Completing the square for a Hulthén potential with exponential terms

(a) A particle in three dimensions has H = −∇² + V with V = −2/(e^r − 1) + 2e^(−2r) (ħ²/2m = 1). E₀ is its lowest energy. Bound E₀ from below by factorizing H, and from above by a trial state.
(b) As in (a), with V = −6/(e^r − 1) + 2e^(−2r).
(c) As in (a), with V = −10/(e^r − 1) + 2e^(−2r).

Bounds are rounded outwards (lower ones down, upper ones up). Gaps, and the percentages by which bounds miss, come from the rounded numbers as printed.

(a) The ground state has no node, so work among s states. On u = rψ, with u(0) = 0, H acts as −u″ + Vu. Put z = 1 − e^(−r) ∈ (0, 1), so that z′ = 1 − z and V = −2/z + 4 − 4z + 2z².

For real W(r), integrating ‖u′ + Wu‖² by parts gives H = A†A + U, with A = d/dr + W and U = V + W′ − W² (it is enough to treat u that vanish near r = 0). As A†A ≥ 0, E₀ ≥ inf U, and a number lies under U if the difference can be written with no negative term.

With W = a/z + b, U = −(a² + a)/z² + (−2ab + a − 2)/z + 4 − b² − 4z + 2z², and inf U is largest near a = −0.958 and b = 1.25. For W = 5/4 − 19/(20z),
  W′ = 19/(20z²) − 19/(20z) and W² = 361/(400z²) − 19/(8z) + 25/16
  U = 19/(400z²) − 23/(40z) + 39/16 − 4z + 2z²
  z²(U + 13/100) = 19/400 − 23z/40 + 1027z²/400 − 4z³ + 2z⁴ = (z − 5/6)²[2(z − 1/6)² + 43/3600] + 1/1600 + z/2160 ≥ 0
so E₀ ≥ −13/100 = −0.13.

Upper bound. The mean energy of any trial state is at least E₀. The state u = z e^(−ar) has ⟨zⁿ⁺¹⟩/⟨zⁿ⟩ = (n + 3)/(2a + n + 3), and kinetic energy a(a + 1). So ⟨H⟩ = a(a + 1) − 2(a + 1) + 4 − 12/(2a + 3) + 12/((a + 2)(2a + 3)), which has a minimum near a = 0.292, and a = 3/10 gives E₀ ≤ 39/100 − 13/5 + 4 − 10/3 + 100/69 = −649/6900 < −0.09405.

So −0.13000 ≤ E₀ ≤ −0.09405, a gap of 38% of the binding energy. Numerically (uncertified) E₀ ≈ −0.094399. On the same scale the lower bound misses it by 38%, and the upper by 0.37%. In the numerical state, ⟨A†A⟩ makes up 3% of E₀ + 13/100 and ⟨U + 13/100⟩ the other 97%.

(b) Put z = 1 − e^(−r) ∈ (0, 1), so that z′ = 1 − z and V = −6/z + 8 − 4z + 2z².

With W = a/z + b, U = −(a² + a)/z² + (−2ab + a − 6)/z + 8 − b² − 4z + 2z², and inf U is largest near a = −0.972 and b = 3.35. For W = 67/20 − 39/(40z),
  W′ = 39/(40z²) − 39/(40z) and W² = 1521/(1600z²) − 2613/(400z) + 4489/400
  U = 39/(1600z²) − 177/(400z) − 1289/400 − 4z + 2z²
  z²(U + 227/40) = 39/1600 − 177z/400 + 981z²/400 − 4z³ + 2z⁴ = (z − 1/8)²[2(z − 7/8)² + 1/120] + (1/150)(z − 7/32)² ≥ 0
so E₀ ≥ −227/40 = −5.675.

Upper bound. The state u = z e^(−ar) has ⟨zⁿ⁺¹⟩/⟨zⁿ⟩ = (n + 3)/(2a + n + 3), and kinetic energy a(a + 1). So ⟨H⟩ = a(a + 1) − 6(a + 1) + 8 − 12/(2a + 3) + 12/((a + 2)(2a + 3)), which has a minimum near a = 2.39, and a = 12/5 gives E₀ ≤ 204/25 − 102/5 + 8 − 20/13 + 50/143 = −19408/3575 < −5.4288.

So −5.6750 ≤ E₀ ≤ −5.4288, a gap of 4.5% of the binding energy. Numerically (uncertified) E₀ ≈ −5.43025. On the same scale the lower bound misses it by 4.5%, and the upper by 0.027%. In the numerical state, ⟨A†A⟩ makes up 2% of E₀ + 227/40 and ⟨U + 227/40⟩ the other 98%.

(c) Put z = 1 − e^(−r) ∈ (0, 1), so that z′ = 1 − z and V = −10/z + 12 − 4z + 2z².

With W = a/z + b + kz + sz², U = −(a² + a)/z² + (−2ab + a − 10)/z − 2ak − b² + k + 12 + (−2as − 2bk − k + 2s − 4)z + (−2bs − k² − 2s + 2)z² − 2ksz³ − s²z⁴, and inf U is largest near a = −1.00, b = 5.50, k = −0.284 and s = 0.153. For W = −1/z + 11/2 − 17z/60 + 3z²/20,
  W′ = 1/z² − 1/z − 17/60 + 7z/12 − 3z²/10 and W² = 1/z² − 11/z + 1849/60 − 41z/12 + 6229z²/3600 − 17z³/200 + 9z⁴/400
  U = −191/10 − 109z²/3600 + 17z³/200 − 9z⁴/400
  U + 19101/1000 = 1/1000 − 109z²/3600 + 17z³/200 − 9z⁴/400 = z(z − 1/3)²(7/100 − 9z/400) + (17/900)(z − 7/34)² + 61/306000 ≥ 0
so E₀ ≥ −19101/1000 = −19.101.

Upper bound. The state u = z e^(−ar) has ⟨zⁿ⁺¹⟩/⟨zⁿ⟩ = (n + 3)/(2a + n + 3), and kinetic energy a(a + 1). So ⟨H⟩ = a(a + 1) − 10(a + 1) + 12 − 12/(2a + 3) + 12/((a + 2)(2a + 3)), which has a minimum near a = 4.44, and a = 71/16 gives E₀ ≤ 6177/256 − 435/8 + 12 − 96/95 + 1536/9785 < −19.09964.

So −19.10100 ≤ E₀ ≤ −19.09964, a gap of 0.0071% of the binding energy. Numerically (uncertified) E₀ ≈ −19.100223. On the same scale the lower bound misses it by 0.0041%, and the upper by 0.0031%. In the numerical state, ⟨A†A⟩ makes up under 1% of E₀ + 19101/1000 and ⟨U + 19101/1000⟩ the rest.